Critical couplings of the finite-range well (1 − r³)/r in two dimensions, from Birman–Schwinger traces

In the continuum in two dimensions, H = −∇² − g v(r) (ħ = 1, mass ½), with v(r) = (1 − r³)/r for r < 1 and v = 0 beyond. Bound states with |m| = 1 appear at couplings g₁ < g₂ < …. Bound the first two from the sums Tₙ = Σⱼ gⱼ⁻ⁿ, then repeat for |m| = 2 and for |m| = 3.

Bounds are rounded outwards (lower ones down, upper ones up). Percentages come from the printed numbers.

At zero energy the radial function is r f, with f″ + 3f′/r = −g v f and f(0) = 1. It joins 1/r at r = 1 when the Jost function D(g) = f(1) + f′(1)/2 vanishes. In f = Σ(−g)ⁿfₙ, with f₀ = 1, the step from v fₙ to fₙ₊₁ turns r^p into r^(p+2)/((p + 2)(p + 4)). With D = Σ(−g)ⁿdₙ, so that dₙ₊₁ = ∫₀¹ r v fₙ dr/2:

v f₀ = 1/r − r²
f₁ = r/3 − r⁴/24
d₁ = 1/2 − 1/8 = 3/8 = 0.375
v f₁ = 1/3 − 3r³/8 + r⁶/24
f₂ = r²/24 − 3r⁵/280 + r⁸/1920
d₂ = 1/12 − 3/80 + 1/384 = 31/640 = 0.0484375
v f₂ = r/24 − 11r⁴/210 + 151r⁷/13440 − r¹⁰/1920
f₃ = r³/360 − 11r⁶/10080 + 151r⁹/1330560 − r¹²/322560
d₃ = 1/144 − 11/2520 + 151/241920 − 1/46080 = 3079/967680 ≈ 0.003181837
d₄ ≈ 0.0001267123, d₅ ≈ 3.387526×10⁻⁶, d₆ ≈ 6.500930×10⁻⁸

Decimals are shown rounded, and later steps use unrounded values. D is the determinant Π(1 − g/gⱼ) of a positive kernel, so T₁ = d₁, T₂ = d₁T₁ − 2d₂, and so on by Newton's identities:

T₂ = 9/64 − 31/320 = 7/160 = 0.04375
T₃ = 21/1280 − 93/5120 + 3079/322560 = 157/20160 ≈ 0.007787698
T₄ = 157/53760 − 217/102400 + 3079/2580480 − 6546109/12915302400 = 133421/89689600 ≈ 0.001487586
T₅ ≈ 0.0002892540, T₆ ≈ 0.00005653110

Positivity means Tₙ^(−1/n) < g₁ < Tₙ₋₁/Tₙ. By Bonferroni's inequalities, the first zero of D cut off at order n is a lower bound for odd n and an upper one for even n. A validated node count gives 5.105343 < g₁ < 5.105344, and brackets give each printed bound's relative error, from the middle of that interval.

n | Tₙ^(−1/n) | Tₙ₋₁/Tₙ | zero at order n
1 | 2.66 (48%) | none | 2.66 (48%)
2 | 4.78 (6.4%) | 8.58 (68%) | none
3 | 5.045 (1.2%) | 5.62 (10%) | 4.52 (11%)
4 | 5.091 (0.28%) | 5.24 (2.6%) | 5.29 (3.6%)
5 | 5.1020 (0.065%) | 5.143 (0.74%) | 5.090 (0.30%)
6 | 5.10448 (0.017%) | 5.117 (0.23%) | 5.1065 (0.023%)

Four traces also define a 2×2 Ritz problem, (T₁ − gT₂)(T₃ − gT₄) = (T₂ − gT₃)², or g² − 48.97393g + 226.9746 = 0. Its roots G₁ ≈ 5.18316 and G₂ ≈ 43.791 give g₁ ≤ 5.184, 1.7 times closer than T₃/T₄, and g₂ ≤ 43.8. Taking G₂⁻⁴ ≈ 2.72×10⁻⁷ out of T₄ raises that trace's bound from 5.09189 to g₁ ≥ 5.09212, which removes 1.7% of its error. Taking G₁⁻² ≈ 0.037223 out of T₂ gives g₂ ≥ 12.3, which is 24% below the node count's g₂ ≈ 16.163.

For |m| = 2, the divisor is (p + 2)(p + 6) and D = f(1) + f′(1)/4:
v f₀ = 1/r − r²
f₁ = r/5 − r⁴/32
d₁ = 1/4 − 1/16 = 3/16 = 0.1875
v f₁ = 1/5 − 37r³/160 + r⁶/32
f₂ = r²/60 − 37r⁵/7200 + r⁸/3072
d₂ = 1/40 − 37/3200 + 1/1024 = 369/25600 ≈ 0.01441406
v f₂ = r/60 − 157r⁴/7200 + 1259r⁷/230400 − r¹⁰/3072
f₃ = r³/1260 − 157r⁶/432000 + 1259r⁹/26956800 − r¹²/589824
d₃ = 1/720 − 157/172800 + 1259/8294400 − 1/147456 = 20747/33177600 ≈ 0.0006253315
d₄ ≈ 0.00001762799
T₂ = 9/256 − 369/12800 = 81/12800 = 0.006328125
T₃ = 243/204800 − 1107/409600 + 20747/11059200 = 199/552960 ≈ 0.0003598814
T₄ ≈ 0.00006747776 − 0.00009121399 + 0.00011724967 − 0.00007051196 ≈ 0.00002300148
Then g² − 126.8826g + 1710.089 = 0, so 14.44 ≤ g₁ ≤ 15.33 and, from T₃, 22.9 ≤ g₂ ≤ 111.6.

For |m| = 3, the divisor is (p + 2)(p + 8) and D = f(1) + f′(1)/6:
v f₀ = 1/r − r²
f₁ = r/7 − r⁴/40
d₁ = 1/6 − 1/24 = 1/8 = 0.125
v f₁ = 1/7 − 47r³/280 + r⁶/40
f₂ = r²/112 − 47r⁵/15400 + r⁸/4480
d₂ = 1/84 − 47/8400 + 1/1920 = 153/22400 ≈ 0.006830357
v f₂ = r/112 − 369r⁴/30800 + 807r⁷/246400 − r¹⁰/4480
f₃ = r³/3024 − 41r⁶/246400 + 269r⁹/11088000 − r¹²/967680
d₃ = 1/2016 − 41/123200 + 269/4435200 − 1/322560 = 3917/17740800 ≈ 0.0002207905
d₄ ≈ 4.807422×10⁻⁶
T₂ = 1/64 − 153/11200 = 11/5600 ≈ 0.001964286
T₃ = 11/44800 − 153/179200 + 3917/5913600 = 1/18480 ≈ 0.00005411255
T₄ = 1/147840 − 1683/125440000 + 3917/141926400 − 18626791/968647680000 ≈ 1.716422×10⁻⁶
Then g² − 244.1734g + 6553.494 = 0, so 27.62 ≤ g₁ ≤ 30.7 and, from T₃, 37.1 ≤ g₂ ≤ 214.

In these two cases node counts give g₁ ≈ 14.620 and 28.366, and g₂ ≈ 31.819 and 51.681, so g₂/g₁ goes from 3.17 to 2.18 and 1.82. Bargmann's 1/T₁ now falls short of g₁ by 64% and 72%, and T₂^(−1/2) by 14% and 20%. These intervals don't order the second |m| = 1 level and the first |m| = 3 level, which the node count puts at g ≈ 16.163 and 28.366.